Cf⁶⁹⁺ with a weaker or stronger exclusion principle

Cf⁶⁹⁺ (copper-like californium) has 29 electrons and a fixed nucleus, with H = Σᵢ(−½∇ᵢ² − 98/rᵢ) + W (continuum, nonrelativistic, atomic units), where W sums 1/rᵢⱼ over 406 pairs. Suppose that the electrons were fermions with g spin states: g = 2 is the real case, and g = 29 has the same lowest energy as bosons. Bound the lowest energy E(g) for g = 1, 2, 6, 8, 12 and 29.

Bounds on energies and on their ratios are rounded outwards (lower ones down, upper ones up). Gaps and percentages come from the printed numbers.

Without W, shell n holds gn² particles at −4802/n²:

g | shell populations | Σ 1/(2n²) | E(g) ≥
1 | 1, 4, 9, 15 | 63/32 | −18908
2 | 2, 8, 18, 1 | 97/32 | −29113
6 | 6, 23 | 47/8 | −56424
8 | 8, 21 | 53/8 | −63627
12 | 12, 17 | 65/8 | −78033
29 | 29 | 29/2 | −139258

Smearing the 29 electrons to Gaussians of width s lowers their repulsion, and their difference from a screening charge (charges q shaped like exp(−r²/a²)) has a positive Coulomb energy. Dropping that square gives Onsager's inequality W ≥ Σᵢu(rᵢ) − D, with u(r) = maxₛ[Σq erf(r/√(a² + s²))/r − 1/(√(2π)s)] and D = ΣΣqq′/√(π(a² + a′²)). That leaves independent electrons, whose lowest levels we add up. This holds for every g, with g(2l + 1) places in each level of −½∇² − 98/r + u.

For g = 1, (q, a) = (2.3, 0.027), (7.7, 0.082), (18.8, 0.21) gives D ≤ 2224.53 and, per electron, the lower bounds 1s −4548.06, 2s −993.60, 2p³ −983.45, 3s −382.30, 3p³ −376.33, 3d⁵ −364.67, 4s −194.03, 4p³ −190.74, 4d⁵ −184.45, 4f⁶ −175.87, so E(1) ≥ −14570.37 − 2224.53 ≥ −16795. Hartree–Fock for 1s 2s 2p³ 3s 3p³ 3d⁵ 4s 4p³ 4d⁵ 4f⁶ gives E(1) ≤ −16664.

For g = 2, (q, a) = (1.5, 0.014), (4.8, 0.038), (10.4, 0.088), (12.2, 0.15) gives D ≤ 3565.35 (the unrounded sum of self-energies near 64.1, 242, 490, 396 and cross terms near 201, 198, 137, 588, 427, 823) and, per electron, the lower bounds 1s² −4410.62, 2s² −916.97, 2p⁶ −897.02, 3s² −350.23, 3p⁶ −340.67, 3d¹⁰ −322.91, 4s −182.58, so E(2) ≥ −22193.46 − 3565.35 ≥ −25759. Hartree–Fock for [Ar] 3d¹⁰ 4s gives E(2) ≤ −25477.

For g = 6, (q, a) = (1.7, 0.0083), (3.5, 0.016), (12.4, 0.043), (11.4, 0.071) gives D ≤ 7430.29 and, per electron, the lower bounds 1s⁶ −4080.80, 2s⁶ −793.91, 2p¹⁷ −749.58, so E(6) ≥ −41991.12 − 7430.29 ≥ −49422. Hartree–Fock for 1s⁶ 2s⁶ 2p¹⁷ gives E(6) ≤ −48664.

For g = 8, (q, a) = (2, 0.0078), (4.8, 0.015), (12, 0.044), (10.2, 0.074) gives D ≤ 7974.04 and, per electron, the lower bounds 1s⁸ −4023.13, 2s⁸ −788.36, 2p¹³ −742.77, so E(8) ≥ −48147.93 − 7974.04 ≥ −56122. Hartree–Fock for 1s⁸ 2s⁸ 2p¹³ gives E(8) ≤ −55256.

For g = 12, (q, a) = (3, 0.0073), (7.4, 0.015), (8.7, 0.045), (9.8, 0.075) gives D ≤ 9419.33 and, per electron, the lower bounds 1s¹² −3902.18, 2s¹² −776.82, 2p⁵ −728.90, so E(12) ≥ −59792.50 − 9419.33 ≥ −69212. Hartree–Fock for 1s¹² 2s¹² 2p⁵ gives E(12) ≤ −68080.

For g = 29, (q, a) = (3.9, 0.0063), (15.9, 0.013), (9.2, 0.025) gives D ≤ 22343.69 (the unrounded sum of self-energies near 963, 7758, 1351 and cross terms near 4844, 1570, 5858) and, per electron, the lower bounds 1s²⁹ −3308.08, so E(29) ≥ −95934.32 − 22343.69 ≥ −118279. Hartree–Fock for 1s²⁹ gives E(29) ≤ −115656. By hand, 29 copies of exp(−ζr) with ζ = 98 − 5 × 28/16 = 89.25 give −29ζ²/2 ≤ −115500.

Each gap, split by evaluating the steps in the determinant, against its exchange and self-interaction energy X (uncertified):

g | gap | gap/upper bound's size | smearing loss | dropped square | the rest | X | gap/X
1 | 131 | 0.79% | 49 | 80 | 2 | 240 | 0.55
2 | 282 | 1.1% | 126 | 154 | 2 | 305 | 0.92
6 | 758 | 1.6% | 345 | 408 | 5 | 449 | 1.7
8 | 866 | 1.6% | 392 | 469 | 5 | 469 | 1.8
12 | 1132 | 1.7% | 501 | 625 | 6 | 510 | 2.2
29 | 2623 | 2.3% | 1092 | 1515 | 16 | 798 | 3.3

Thomas–Fermi theory would make E proportional to g^(2/3), which ratios of the bounds can test.

g | (g/2)^(2/3) | E(g)/E(2), certified | that scaling is
1 | 0.630 | 0.646 to 0.660 | too small
6 | 2.080 | 1.889 to 1.940 | too large
8 | 2.520 | 2.145 to 2.203 | too large
12 | 3.302 | 2.642 to 2.717 | too large
29 | 5.946 | 4.489 to 4.643 | too large

So the exclusion principle costs Cf⁶⁹⁺ between 89897 and 92802 hartree.